An angle-dependent inverse-square term in three dimensions

(a) In polar coordinates in three dimensions, let K = −∇² + 16r² + V(θ)/r² with V = 4 cos θ − (1/4) cos³θ (ħ²/2m = 1). Decide whether K is bounded below on states with L_z = 2, and if so enclose its lowest energy E₀ there.
(b) As in (a), with V = 4 cos θ − 4 cos³θ.
(c) As in (a), with V = 4 cos θ − 9 cos³θ.

Bounds are rounded outwards (lower ones down, upper ones up). Gaps and percentages come from the rounded numbers as printed.

(a) Let Λ be the lowest level with L_z = 2 of the angular operator H = L² + V. The radial problem has Λ/r², so by Hardy's inequality K is bounded below in this sector if Λ > −1/4, and not if Λ < −1/4. Writing ψ = f(θ) sin²θ e^(2iϕ) turns H into −Δ + V on f, where Δf = f″ + 5f′ cot θ, with weight sin⁵θ, and V gains the constant 6. With c = cos θ ∈ [−1, 1] and the constant 6 included, V = −c³/4 + 4c + 6.

For real W(θ), integrating ‖f′ + Wf‖² by parts gives H = A†A + U, with A = d/dθ + W and U = V + div W − W², where div W = W′ + 5W cot θ. As A†A ≥ 0, Λ ≥ inf U, and a number lies under U if the difference can be written with no negative term. With W = a sin θ, U = −c³/4 + a²c² + (6a + 4)c + 6 − a², and inf U is largest near a = −0.634. For W = −(5/8) sin θ,
  div W = −15c/4 and W² = 25/64 − 25c²/64
  U = −c³/4 + 25c²/64 + c/4 + 359/64
  U − 223/40 = −c³/4 + 25c²/64 + c/4 + 11/320 = (c + 1/4)²(7/16 − c/4) + (5/64)(c + 3/10)² ≥ 0
so Λ ≥ 223/40 = 5.575.

Take f = 1 − 2c/3 + c²/6, so that f′ = (2/3 − c/3) sin θ. Averaging over the normalized measure, ⟨cⁿ⁺²⟩/⟨cⁿ⟩ = (n + 1)/(n + 7) and odd moments vanish, so ⟨c²⟩ = 1/7, ⟨c⁴⟩ = 1/21 and ⟨c⁶⟩ = 5/231. Then
  norm = ⟨c⁴/36 − 2c³/9 + 7c²/9 − 4c/3 + 1⟩ = 1/756 + 1/9 + 1 = 841/756
  kinetic = ⟨−c⁴/9 + 4c³/9 − c²/3 − 4c/9 + 4/9⟩ = −1/189 − 1/21 + 4/9 = 74/189
  potential = ⟨−c⁷/144 + c⁶/18 − c⁵/12 − 7c⁴/18 + 55c³/36 − 2c²/3 − 4c + 6⟩ = 5/4158 − 1/54 − 2/21 + 6 = 1360/231
and Λ ≤ (74/189 + 1360/231)/(841/756) = 52216/9251 < 5.6444.

So K is bounded below in this sector. Its Friedrichs extension has E₀ = 8(1 + √(Λ + 1/4)), which increases with Λ: E₀ ≥ 8(1 + √(233/40)) = 8 + 2√2330/5 > 27.3080 and E₀ ≤ 8(1 + √(218115/37004)) < 27.4227.

So 27.3080 ≤ E₀ ≤ 27.4227, a gap of 0.42% of E₀ itself. Numerically (uncertified) E₀ ≈ 27.42218. On the same scale the lower bound misses it by 0.42%, and the upper by 0.0019%.

(b) With c = cos θ ∈ [−1, 1] and the constant 6 included, V = −4c³ + 4c + 6.

With W = (bc² + a) sin θ, U = b²c⁶ + (2ab − b²)c⁴ + (8b − 4)c³ + (a² − 2ab)c² + (6a − 2b + 4)c + 6 − a², and inf U is largest near a = −0.471 and b = 0.510. For W = (12c²/25 − 12/25) sin θ,
  div W = 96c³/25 − 96c/25 and W² = −144c⁶/625 + 432c⁴/625 − 432c²/625 + 144/625
  U = 144c⁶/625 − 432c⁴/625 − 4c³/25 + 432c²/625 + 4c/25 + 3606/625
  U − 23/4 = (c + 1/6)²[(1 − c)[(c + 1)[(c + 1)(192/625 − 144c/625) + 84/625] + 4/375] + 749/5625] + (64/625)(c − 13/72)² ≥ 0
so Λ ≥ 23/4 = 5.75.

Take f = 1 − 2c/5, so that f′ = (2/5) sin θ. Averaging over the normalized measure, ⟨cⁿ⁺²⟩/⟨cⁿ⟩ = (n + 1)/(n + 7) and odd moments vanish, so ⟨c²⟩ = 1/7 and ⟨c⁴⟩ = 1/21. Then
  norm = ⟨4c²/25 − 4c/5 + 1⟩ = 4/175 + 1 = 179/175
  kinetic = ⟨−4c²/25 + 4/25⟩ = −4/175 + 4/25 = 24/175
  potential = ⟨−16c⁵/25 + 16c⁴/5 − 84c³/25 − 56c²/25 − 4c/5 + 6⟩ = 16/105 − 8/25 + 6 = 3062/525
and Λ ≤ (24/175 + 3062/525)/(179/175) = 3134/537 < 5.837.

So K is bounded below in this sector. Its Friedrichs extension has E₀ = 8(1 + √(Λ + 1/4)), which increases with Λ: E₀ ≥ 8(1 + √6) = 8 + 8√6 > 27.595 and E₀ ≤ 8(1 + √(13073/2148)) < 27.737.

So 27.595 ≤ E₀ ≤ 27.737, a gap of 0.51% of E₀ itself. Numerically (uncertified) E₀ ≈ 27.7267. On the same scale the lower bound misses it by 0.47%, and the upper by 0.037%.

(c) With c = cos θ ∈ [−1, 1] and the constant 6 included, V = −9c³ + 4c + 6.

With W = ac² sin θ, U = a²c⁶ − a²c⁴ + (8a − 9)c³ + (4 − 2a)c + 6, and inf U is largest near a = 0.684. For W = (2c²/3) sin θ,
  div W = 16c³/3 − 4c/3 and W² = 4c⁴/9 − 4c⁶/9
  U = 4c⁶/9 − 4c⁴/9 − 11c³/3 + 8c/3 + 6
  U − 5 = 4c⁶/9 − 4c⁴/9 − 11c³/3 + 8c/3 + 1 = (1 − c)[(c + 1/2)²[(1 − c)[(4/9)(c + 1/2)² + 2/9] + 29/9] + (c/12 + 1/9)] ≥ 0
so Λ ≥ 5.

Take f = 1 − c/4, so that f′ = (1/4) sin θ. Averaging over the normalized measure, ⟨cⁿ⁺²⟩/⟨cⁿ⟩ = (n + 1)/(n + 7) and odd moments vanish, so ⟨c²⟩ = 1/7 and ⟨c⁴⟩ = 1/21. Then
  norm = ⟨c²/16 − c/2 + 1⟩ = 1/112 + 1 = 113/112
  kinetic = ⟨−c²/16 + 1/16⟩ = −1/112 + 1/16 = 3/56
  potential = ⟨−9c⁵/16 + 9c⁴/2 − 35c³/4 − 13c²/8 + c + 6⟩ = 3/14 − 13/56 + 6 = 335/56
and Λ ≤ (3/56 + 335/56)/(113/112) = 676/113 < 5.983.

So K is bounded below in this sector. Its Friedrichs extension has E₀ = 8(1 + √(Λ + 1/4)), which increases with Λ: E₀ ≥ 8(1 + √(21/4)) = 8 + 4√21 > 26.330 and E₀ ≤ 8(1 + √(2817/452)) = 8 + 12√35369/113 < 27.972.

So 26.330 ≤ E₀ ≤ 27.972, a gap of 5.9% of E₀ itself. Numerically (uncertified) E₀ ≈ 27.9309. On the same scale the lower bound misses it by 5.7%, and the upper by 0.15%.